Casimir bounds for Cu₁₅ as a 15-site fragment of the square lattice

All 15 sites are Cu²⁺ (s = 1/2). H = Σ J Sᵢ·Sⱼ over 18 bonds (model values, cm⁻¹):
J = 20 on 2–3, 4–5, 11–12, 14–15
J = 10 on 1–2, 2–7, 3–8, 4–9, 5–6, 5–10, 7–8, 7–11, 8–12, 9–10, 9–14, 10–15, 12–13, 13–14
Bound E₀, the lowest of its 32,768 energies, by splitting H into solvable pieces.

Bounds are rounded outwards (lower ones down, upper ones up). Gaps, the slack and its shares come from the printed numbers.

If H is a sum of pieces, E₀ is at least the sum of their lowest eigenvalues. S(A) sums the spins on the sites A, so S(A)² = Σ s(s+1) + 2Σ Sᵢ·Sⱼ. Two such spins of sizes a and b, coupled to c (written a ⊗ b → c), have S(A)·S(B) = [c(c+1) − a(a+1) − b(b+1)]/2. Images are under (1 6)(2 5)(3 4)(7 10)(8 9)(11 15)(12 14).

Minimizing each bond, E₀ ≥ −14×10×(1/2)×(1/2 + 1) − 4×20×(1/2)×(1/2 + 1) = −165. That would need S₂·S(1,3,7) = −3×0.75 = −2.25, below its minimum −1.25.

A star is a site with some of its neighbours. A linear program shares the couplings among stars:
  10 S₂·S(1,3,7) ≥ −10×(1/2)×(3/2 + 1) = −12.5; likewise S₅·S(4,6,10)
  10 S₁₂·S(8,11,13) ≥ −10×(1/2)×(3/2 + 1) = −12.5; likewise S₁₄·S(9,13,15)
  10 S₃·S(2,8) ≥ −10×(1/2)×(1 + 1) = −10; likewise S₄·S(5,9)
  10 S₁₁·S(7,12) ≥ −10×(1/2)×(1 + 1) = −10; likewise S₁₅·S(10,14)
  10 S₇·S₈ ≥ −10×(1/2)×(1/2 + 1) = −7.5; likewise S₉·S₁₀
Pairs in several pieces get their full J: 2×10 = 20 on 2–3, 11–12 (and pairs equivalent by symmetry). So E₀ ≥ −2×12.5 − 2×12.5 − 2×10 − 2×10 − 2×7.5 = −105. Bicliques such as S(2,8)·S(3,7) gain nothing.

Any state's mean energy bounds E₀ from above. A collinear state with 2, 5, 8, 9, 11, 13, 15 down satisfies every bond and gives −4×5 − 14×2.5 = −55. In a coupled state Sᵢ acts as gᵢS(A) (projection theorem), with g = 1 at first. Joining A to B adds the energy K times the product S(A)·S(B), where K = Σ J gᵢgⱼ over the bonds between them:
  Align S(4,6) to 1: g = 1/2.
  Align S(7,12) to 1: g = 1/2.
  Align S(9,13) to 1: g = 1/2.
  Align S(10,14) to 1: g = 1/2.
  S(7,12) with S₁₁, 1 ⊗ 1/2 → 1/2: product (0.75 − 2 − 0.75)/2 = −1, K = 10×(1/2) + 20×(1/2) = 15, energy −15; g scales by (2 − 1)/0.75 = 4/3 and −1/3.
  S₃ with S(7,11,12), 1/2 ⊗ 1/2 → 1: product (2 − 0.75 − 0.75)/2 = 0.25, K = 0, energy 0; g scales by 1/2 and 1/2.
  S(10,14) with S₁₅, 1 ⊗ 1/2 → 1/2: product (0.75 − 2 − 0.75)/2 = −1, K = 10×(1/2) + 20×(1/2) = 15, energy −15; g scales by (2 − 1)/0.75 = 4/3 and −1/3.
  S(3,7,11,12) with S₈, 1 ⊗ 1/2 → 1/2: product (0.75 − 2 − 0.75)/2 = −1, K = 10×(1/2) + 2×10×(1/3) = 35/3, energy −35/3; g scales by (2 − 1)/0.75 = 4/3 and −1/3.
  S₁ with S(3,7,8,11,12), 1/2 ⊗ 1/2 → 1: product (2 − 0.75 − 0.75)/2 = 0.25, K = 0, energy 0; g scales by 1/2 and 1/2.
  S(4,6) with S₅, 1 ⊗ 1/2 → 1/2: product (0.75 − 2 − 0.75)/2 = −1, K = 20×(1/2) + 10×(1/2) = 15, energy −15; g scales by (2 − 1)/0.75 = 4/3 and −1/3.
  S(9,13) with S(10,14,15), 1 ⊗ 1/2 → 1/2: product (0.75 − 2 − 0.75)/2 = −1, K = 3×10×(1/2)×(2/3) = 10, energy −10; g scales by (2 − 1)/0.75 = 4/3 and −1/3.
  S(4,5,6) with S(9,10,13,14,15), 1/2 ⊗ 1/2 → 0: product (0 − 0.75 − 0.75)/2 = −0.75, K = 10×(2/3)×(2/3) + 10×(−1/3)×(−2/9) = 140/27, energy −35/9.
  S(1,3,7,8,11,12) with S₂, 1 ⊗ 1/2 → 1/2: product (0.75 − 2 − 0.75)/2 = −1, K = 10×(1/2) + 20×(1/3) + 10×(2/9) = 125/9, energy −125/9.
So E₀ ≤ −3×15 − 35/3 − 10 − 35/9 − 125/9 = −760/9, with S = 1/2 carried by S(1,2,3,7,8,11,12).

method | certified E₀ | relative gap to −92.859
18 bonds | ≥ −165.000 | 78%
+ 37 stars | ≥ −105.000 | 13%
+ 4 bicliques | ≥ −105.000 | 13%
+ mixtures of S(A)², S(B)², S(A)·S(B) on pairs, ≤ 6 connected sites, stars or bicliques (<0.1 s) | ≥ −105.000 | 13%
SDP, ⟨O†O⟩ ≥ 0 for O linear in the spins (56 moments, <0.1 s) | ≥ −165.001 | 78%
SDP, O quadratic (2135 moments, 4 s) | ≥ −93.152 | 0.32%
collinear | ≤ −55.000 | 41%
coupled | ≤ −84.444 | 9.1%
matrix-product state (33 multiplets kept, S = 1/2, 0.4 s) | ≤ −92.859 | 0

Uncertified ⟨Sᵢ·Sⱼ⟩, averaged over images, in the matrix-product state (coupled state in brackets): −0.309 (−0.500) on 1–2, −0.570 (−0.417) on 2–3, −0.282 (−0.139) on 2–7, −0.343 (−0.417) on 3–8, −0.507 (−0.333) on 7–8, −0.340 (−0.500) on 7–11, −0.284 (−0.333) on 8–12, −0.581 (−0.500) on 11–12, −0.275 (−0.167) on 12–13. The last split's slack, −92.859 + 105 = 12.141, divides among its pieces by how far their means in that state (from unrounded correlations) exceed their minima:
piece | mean | minimum | share with images
10 S₇·S₈ | −5.07 | −7.5 | 40%
10 S₁₂·S(8,11,13) | −11.4 | −12.5 | 18%
10 S₂·S(1,3,7) | −11.61 | −12.5 | 15%
10 S₃·S(2,8) | −9.14 | −10 | 14%
10 S₁₁·S(7,12) | −9.21 | −10 | 13%